An angle-dependent inverse-square term in three dimensions

(a) In polar coordinates in three dimensions, let K = −∇² + 4r² + V(θ)/r² with V = 1 − (1/2) cos²θ + 9 cos⁴θ (ħ²/2m = 1). Decide whether K is bounded below, and if so enclose its lowest energy E₀.
(b) As in (a), with V = 1 − 2 cos²θ + 9 cos⁴θ.
(c) As in (a), with V = 3 − 9 cos²θ + 9 cos⁴θ.

Bounds are rounded outwards (lower ones down, upper ones up). Gaps and percentages come from the rounded numbers as printed.

(a) Let Λ be the lowest level of the angular operator H = L² + V. The radial problem has Λ/r², so by Hardy's inequality K is bounded below if Λ > −1/4, and not if Λ < −1/4. The ground state of H has no node, so work among functions of θ alone. The angular Laplacian is Δψ = ψ″ + ψ′ cot θ, with weight sin θ. With c = cos θ ∈ [−1, 1], V = 9c⁴ − c²/2 + 1.

For real W(θ), integrating ‖ψ′ + Wψ‖² by parts gives H = A†A + U, with A = d/dθ + W and U = V + div W − W², where div W = W′ + W cot θ. As A†A ≥ 0, Λ ≥ inf U, and a number lies under U if the difference can be written with no negative term. With W = (bc³ + ac) sin θ, U = b²c⁸ + (2ab − b²)c⁶ + (a² − 2ab + 5b + 9)c⁴ + (−a² + 3a − 3b − 1/2)c² + 1 − a, and inf U is largest near a = −1.02 and b = −1.72. For W = (−17c³/10 − 41c/40) sin θ,
  div W = −17c⁴/2 + 81c²/40 + 41/40 and W² = −289c⁸/100 − 119c⁶/200 + 779c⁴/320 + 1681c²/1600
  U = 289c⁸/100 + 119c⁶/200 − 619c⁴/320 + 759c²/1600 + 81/40
  U − 4349/2160 = (c² − 5/12)²(289c⁴/100 + 901c²/300 + 1/15) + 23c²/2700 ≥ 0
so Λ ≥ 4349/2160 > 2.0134.

Take ψ = 1 − 2c²/3, so that ψ′ = (4c/3) sin θ. Averaging over the normalized measure, ⟨cⁿ⁺²⟩/⟨cⁿ⟩ = (n + 1)/(n + 3) and odd moments vanish, so ⟨c²⟩ = 1/3, ⟨c⁴⟩ = 1/5, ⟨c⁶⟩ = 1/7 and ⟨c⁸⟩ = 1/9. Then
  norm = ⟨4c⁴/9 − 4c²/3 + 1⟩ = 4/45 − 4/9 + 1 = 29/45
  kinetic = ⟨−16c⁴/9 + 16c²/9⟩ = −16/45 + 16/27 = 32/135
  potential = ⟨4c⁸ − 110c⁶/9 + 91c⁴/9 − 11c²/6 + 1⟩ = 4/9 − 110/63 + 91/45 − 11/18 + 1 = 233/210
and Λ ≤ (32/135 + 233/210)/(29/45) = 2545/1218 < 2.0895.

So K is bounded below. Its Friedrichs extension has E₀ = 4(1 + √(Λ + 1/4)), which increases with Λ: E₀ ≥ 4(1 + √(4889/2160)) = 4 + √73335/45 > 10.0178 and E₀ ≤ 4(1 + √(5699/2436)) < 10.1182.

So 10.0178 ≤ E₀ ≤ 10.1182, a gap of 0.99% of E₀ itself. Numerically (uncertified) E₀ ≈ 10.11658. On the same scale the lower bound misses it by 0.98%, and the upper by 0.016%.

(b) With c = cos θ ∈ [−1, 1], V = 9c⁴ − 2c² + 1.

With W = (bc³ + ac) sin θ, U = b²c⁸ + (2ab − b²)c⁶ + (a² − 2ab + 5b + 9)c⁴ + (−a² + 3a − 3b − 2)c² + 1 − a, and inf U is largest near a = −0.710 and b = −1.69. For W = (−9c³/5 − 7c/10) sin θ,
  div W = −9c⁴ + 33c²/10 + 7/10 and W² = −81c⁸/25 + 18c⁶/25 + 203c⁴/100 + 49c²/100
  U = 81c⁸/25 − 18c⁶/25 − 203c⁴/100 + 81c²/100 + 17/10
  U − 17/10 = 81c⁸/25 − 18c⁶/25 − 203c⁴/100 + 81c²/100 = c²(c² − 1/2)²(81c²/25 + 31/25) + (32/25)c²(c² − 5/8)² ≥ 0
so Λ ≥ 17/10 = 1.7.

Take ψ = 1 − 3c²/5, so that ψ′ = (6c/5) sin θ. Averaging over the normalized measure, ⟨cⁿ⁺²⟩/⟨cⁿ⟩ = (n + 1)/(n + 3) and odd moments vanish, so ⟨c²⟩ = 1/3, ⟨c⁴⟩ = 1/5, ⟨c⁶⟩ = 1/7 and ⟨c⁸⟩ = 1/9. Then
  norm = ⟨9c⁴/25 − 6c²/5 + 1⟩ = 9/125 − 2/5 + 1 = 84/125
  kinetic = ⟨−36c⁴/25 + 36c²/25⟩ = −36/125 + 12/25 = 24/125
  potential = ⟨81c⁸/25 − 288c⁶/25 + 294c⁴/25 − 16c²/5 + 1⟩ = 9/25 − 288/175 + 294/125 − 16/15 + 1 = 2624/2625
and Λ ≤ (24/125 + 2624/2625)/(84/125) = 782/441 < 1.774.

So K is bounded below. Its Friedrichs extension has E₀ = 4(1 + √(Λ + 1/4)), which increases with Λ: E₀ ≥ 4(1 + √(39/20)) = 4 + 2√195/5 > 9.585 and E₀ ≤ 4(1 + √(3569/1764)) = 4 + 2√3569/21 < 9.690.

So 9.585 ≤ E₀ ≤ 9.690, a gap of 1.1% of E₀ itself. Numerically (uncertified) E₀ ≈ 9.6821. On the same scale the lower bound misses it by 1.0%, and the upper by 0.082%.

(c) With c = cos θ ∈ [−1, 1], V = 9c⁴ − 9c² + 3.

With W = (bc³ + ac) sin θ, U = b²c⁸ + (2ab − b²)c⁶ + (a² − 2ab + 5b + 9)c⁴ + (−a² + 3a − 3b − 9)c² + 3 − a, and inf U is largest near a = 1.15 and b = −1.79. For W = (29c/25 − 9c³/5) sin θ,
  div W = −9c⁴ + 222c²/25 − 29/25 and W² = −81c⁸/25 + 927c⁶/125 − 3451c⁴/625 + 841c²/625
  U = 81c⁸/25 − 927c⁶/125 + 3451c⁴/625 − 916c²/625 + 46/25
  U − 171/100 = (81/25)(c⁴ − 103c²/90 + 1/5)² + (1 − c²)(9c²/500 + 1/2500) ≥ 0
so Λ ≥ 171/100 = 1.71.

Take ψ = 1 + 2c²/3 − c⁴/2, so that ψ′ = (2c³ − 4c/3) sin θ. Averaging over the normalized measure, ⟨cⁿ⁺²⟩/⟨cⁿ⟩ = (n + 1)/(n + 3) and odd moments vanish, so ⟨c²⟩ = 1/3, ⟨c⁴⟩ = 1/5, ⟨c⁶⟩ = 1/7, ⟨c⁸⟩ = 1/9, ⟨c¹⁰⟩ = 1/11 and ⟨c¹²⟩ = 1/13. Then
  norm = ⟨c⁸/4 − 2c⁶/3 − 5c⁴/9 + 4c²/3 + 1⟩ = 1/36 − 2/21 − 1/9 + 4/9 + 1 = 319/252
  kinetic = ⟨−4c⁸ + 28c⁶/3 − 64c⁴/9 + 16c²/9⟩ = −4/9 + 4/3 − 64/45 + 16/27 = 8/135
  potential = ⟨9c¹²/4 − 33c¹⁰/4 + 7c⁸/4 + 15c⁶ − 14c⁴/3 − 5c² + 3⟩ = 9/52 − 3/4 + 7/36 + 15/7 − 14/15 − 5/3 + 3 = 35387/16380
and Λ ≤ (8/135 + 35387/16380)/(319/252) < 1.75345.

So K is bounded below. Its Friedrichs extension has E₀ = 4(1 + √(Λ + 1/4)), which increases with Λ: E₀ ≥ 4(1 + √(49/25)) = 48/5 = 9.6 and E₀ ≤ 4(1 + √(498497/248820)) < 9.66173.

So 9.60000 ≤ E₀ ≤ 9.66173, a gap of 0.64% of E₀ itself. Numerically (uncertified) E₀ ≈ 9.661599. On the same scale the lower bound misses it by 0.64%, and the upper by 0.0014%.